Ground state of a quantum graph with one independent loop and four Dirichlet ends

The wires are AB, AC, BC, BD, DE, EF, EH, FG, FI, IJ, IL, JK, JM, MN, AO, CO, DO, MO of length 1. On each, the Hamiltonian is −d²/dx². At an end marked O, ψ = 0. At the vertices A to N, ψ is continuous and its outgoing slopes add up to zero. Bound the lowest level λ₁.

Bounds are rounded outwards (lower ones down, upper ones up), and the tabulated energies are rounded up. Gaps come from the printed bounds.

The total length is 18, and cutting EH, FG, IL, JK or MN would isolate a part from O, so rearrangement onto an interval with one free end gives λ₁ ≥ π²/1296 ≥ 0.00761.

The torsion function w solves −w″ = 1. Its vertex values, named after the vertices, obey Σ(own − neighbour's)/ℓ = Σℓ/2, summed over a vertex's wires, of lengths ℓ:

6A − 2B − 2C = 3
−2A + 6B − 2C − 2D = 3
−2A − 2B + 6C = 3
−2B + 6D − 2E = 3
−2D + 6E − 2F − 2H = 3
−2E + 6F − 2G − 2I = 3
−2F + 2G = 1
−2E + 2H = 1
−2F + 6I − 2J − 2L = 3
−2I + 6J − 2K − 2M = 3
−2J + 2K = 1
−2I + 2L = 1
−2J + 6M − 2N = 3
−2M + 2N = 1

So (A, B, C, D, E, F, G, H, I, J, K, L, M, N) = (27, 39, 27, 48, 90, 112, 117, 95, 114, 96, 101, 119, 58, 63)/10.

wire | ℓ | w, with x from the first end | maximum | ∫w | ∫w²
AB | 1 | 27/10 + 17x/10 − x²/2 | 39/10 at B | 3.38 | 11.6
AC | 1 | 27/10 + x/2 − x²/2 | 113/40 at x = 1/2 | 2.78 | 7.7
BC | 1 | 39/10 − 7x/10 − x²/2 | 39/10 at B | 3.38 | 11.6
BD | 1 | 39/10 + 7x/5 − x²/2 | 24/5 at D | 133/30 | 19.7
DE | 1 | 24/5 + 47x/10 − x²/2 | 9 at E | 6.98 | 50.2
EF | 1 | 9 + 27x/10 − x²/2 | 56/5 at F | 10.18 | 104.1
EH | 1 | 9 + x − x²/2 | 19/2 at H | 28/3 | 87.1
FG | 1 | 56/5 + x − x²/2 | 117/10 at G | 173/15 | 133.0
FI | 1 | 56/5 + 7x/10 − x²/2 | 11.45 at x = 7/10 | 11.38 | 129.6
IJ | 1 | 57/5 − 13x/10 − x²/2 | 57/5 at I | 127/12 | 112.3
IL | 1 | 57/5 + x − x²/2 | 119/10 at L | 176/15 | 137.7
JK | 1 | 48/5 + x − x²/2 | 101/10 at K | 149/15 | 98.7
JM | 1 | 48/5 − 33x/10 − x²/2 | 48/5 at J | 7.78 | 61.8
MN | 1 | 29/5 + x − x²/2 | 63/10 at N | 92/15 | 37.6
AO | 1 | 27/10 − 11x/5 − x²/2 | 27/10 at A | 43/30 | 2.7
CO | 1 | 27/10 − 11x/5 − x²/2 | 27/10 at C | 43/30 | 2.7
DO | 1 | 24/5 − 43x/10 − x²/2 | 24/5 at D | 2.48 | 8.1
MO | 1 | 29/5 − 53x/10 − x²/2 | 29/5 at M | 2.98 | 11.7

For a positive function, the least value of −w″/w is a lower bound (Barta), so λ₁ ≥ 1/max w ≥ 0.08403. As a trial state, w gives λ₁ ≤ ∫w/∫w² ≈ 117.9/1028, at most 0.1147.

Grounding one more vertex (ψ = 0 there) gives a lowest level of at most λ₂. The new torsion function peaks at 11.52 for A, 11 for B, 11.52 for C, 19/2 for D, 13/2 for E, 9/2 for F, 13/2 for G, 131/15 for H, 95/22 for I, 87/14 for J, 25/3 for K, 6.311 for L, 305/34 for M and 10.34 for N. With I grounded it has A = 24/11, B = 63/22, C = 24/11, D = 30/11, E = 42/11, F = 32/11, G = 75/22, H = 95/22, J = 2, K = 5/2, L = 1/2, M = 2, N = 5/2 and peaks at H, so Barta gives λ₂ ≥ 0.231.

With more digits, the energy of w is 117.90/1027.9 ≈ 0.1147, and its variance is 18/1027.9 − 0.1147² ≈ 0.00436. Temple's bound is 0.1147 − 0.00436/(0.231 − 0.1147), so λ₁ ≥ 0.0772, no better than Barta's 0.08403. Each further step solves −v″ = w and replaces w by v. The table gives its energy and variance, and Temple's bound both with λ₂ ≥ 0.231 and with λ₂ ≥ 0.388, which an exact count of levels proves.

step | upper | variance | lower, with 0.231 | with 0.388 | smaller gap/upper | time so far
1 | 0.1147 | 0.00436 | 0.0772 | 0.0987 | 14% | <1 ms
2 | 0.10841 | 0.00011 | 0.10751 | 0.10801 | 0.37% | 3 ms
3 | 0.1081631 | 4.45×10⁻⁶ | 0.108126 | 0.108147 | 0.015% | 6 ms
4 | 0.108152178 | 2.174×10⁻⁷ | 0.10815040 | 0.10815140 | 0.00072% | 8 ms